A Landau-level droplet of ten bosons at L = 32 with V₀ and V₂ repulsion: bounds from smaller clusters

Ten bosons in the plane are restricted to one Landau level, with orbitals of angular momentum 0, 1, 2, … and total angular momentum L = 32, which leaves 5,013 states. A pair of relative angular momentum m (even) has the energy V_m = 1 at m = 0, 0.5 at m = 2 and 0 beyond. Bound the least interaction energy E.

Bounds are rounded outwards (lower ones down, upper ones up), the certificate's constant down, and the first term of each S(x) up. Gaps come from the printed numbers.

The energy is Σ V_m n_m, where n_m ≥ 0 is the mean number of pairs with that m, so conditions on the n_m bound it from below. The m of the 45 pairs sum to 10/2 times the part of L that isn't in the centre of mass, so Σ m n_m ≤ 10·32/2 = 160, a mean m ≤ 32/9. The optimum, on the convex hull of V_m, is n₀ = 5 and n₄ = 40, with V₀ = 1 and V₄ = 0, so E ≥ 5·1 + 40·0 → 5.00.

The guiding-centre structure factor at wave number √x is a mean square. Averaged over directions, that says S(x) = 5 exp(x/2) + Σ n_m L_m(x) ≥ 0, with Laguerre's L_m. With the first term rounded up, that optimum has S(0.8) ≈ 7.46 + 5·1.000 + 40·(−0.604) ≈ −11.7. Imposing it at 19 points up to x = 5 gives 10.59, at n₀ ≈ 10.60, n₄ ≈ 30.67 and n₁₀ ≈ 3.73 (rounded afterwards). The rounded certificate is V_m ≥ 0.522 − 0.0583 m + 0.478 L_m(0.8) for m = 0, 2, …, 32, so E ≥ 45·0.522 − 0.0583·160 − 0.478·7.46 ≥ 10.59.

Clusters give another bound. Let e_k(M) be the least energy of k particles with angular momentum M. Any k of the ten have the same energy per pair as the whole, and a mean internal M ≤ 32(k − 1)/9, so the lower convex hull of e_k over all M ≤ 32 bounds that energy. Only M near the mean are listed, but the hull also takes in the others, bounded by diagonalization or by the hull for k − 1.
k = 3, mean M ≤ 64/9: for M = 3 to 12, e₃ ≥ 1.875, 1.5, 1.125, 0.75, 0.7499, 0.7499, 0.2078, 0.2078, 0.2078, 0. The hull rests on M = 6 and 9, so E ≥ (45/3)·[(17/27)·0.75 + (10/27)·0.2078] ≥ 8.23.
k = 4, mean M ≤ 32/3: for M = 6 to 15, e₄ ≥ 3, 2.5, 2, 1.9999, 1.5463, 1.4878, 1.1506, 1.1506, 0.9948, 0.9948. The hull rests on M = 10 and 12, so E ≥ (45/6)·[(2/3)·1.5463 + (1/3)·1.1506] ≥ 10.60.
k = 5, mean M ≤ 128/9: for M = 10 to 19, e₅ ≥ 3.75, 3.6486, 3.5615, 2.8103, 2.7419, 2.4804, 2.2958, 2.1061, 1.8667, 1.8667. The hull rests on M = 13 and 18, so E ≥ (45/10)·[(34/45)·2.8103 + (11/45)·1.8667] ≥ 11.60.
k = 6, mean M ≤ 160/9: for M = 13 to 22, e₆ ≥ 5.9999, 5.3725, 4.9682, 4.6264, 4.6264, 4.0563, 4.0563, 3.5917, 3.4676, 3.2466. The hull rests on M = 16 and 18, so E ≥ (45/15)·[(1/9)·4.6264 + (8/9)·4.0563] ≥ 12.35.

From above, the best single configuration, in the orbitals 2⁷ 6³ (exponents are occupations), has n₀, n₂, …, n₁₄ ≈ 13.15, 8.24, 14.75, 2.92, 4.90, 0.37, 0.68, 0 and, from all its unrounded n_m, E ≤ 17.27. Diagonalization gives 10.43, 7.19, 16.72, 6.12, 2.77, 0.86, 0.75, 0.15 and E ≤ 14.03.
bound | largest matrix | E ≥ | gap/14.03 | time
pairs | 1 | 5.00 | 64% | –
pairs and S(x) | 1 | 10.59 | 25% | 7 ms
k = 3 | 19 | 8.23 | 41% | 20 ms
k = 4 | 72 | 10.60 | 24% | 10 ms
k = 5 | 480 | 11.60 | 17% | 0.1 s
k = 6 | 391 | 12.35 | 12% | 60 ms

For L = 29 to 34, the best of these methods, rerun at each L (reaching k = 7, 6, 6, 6, 5 and 5, with clusters capped at 1,600 states), put E in [14.29, 15.43], [13.30, 14.88], [12.83, 14.44], [12.35, 14.03], [11.23, 13.81], [10.85, 13.36].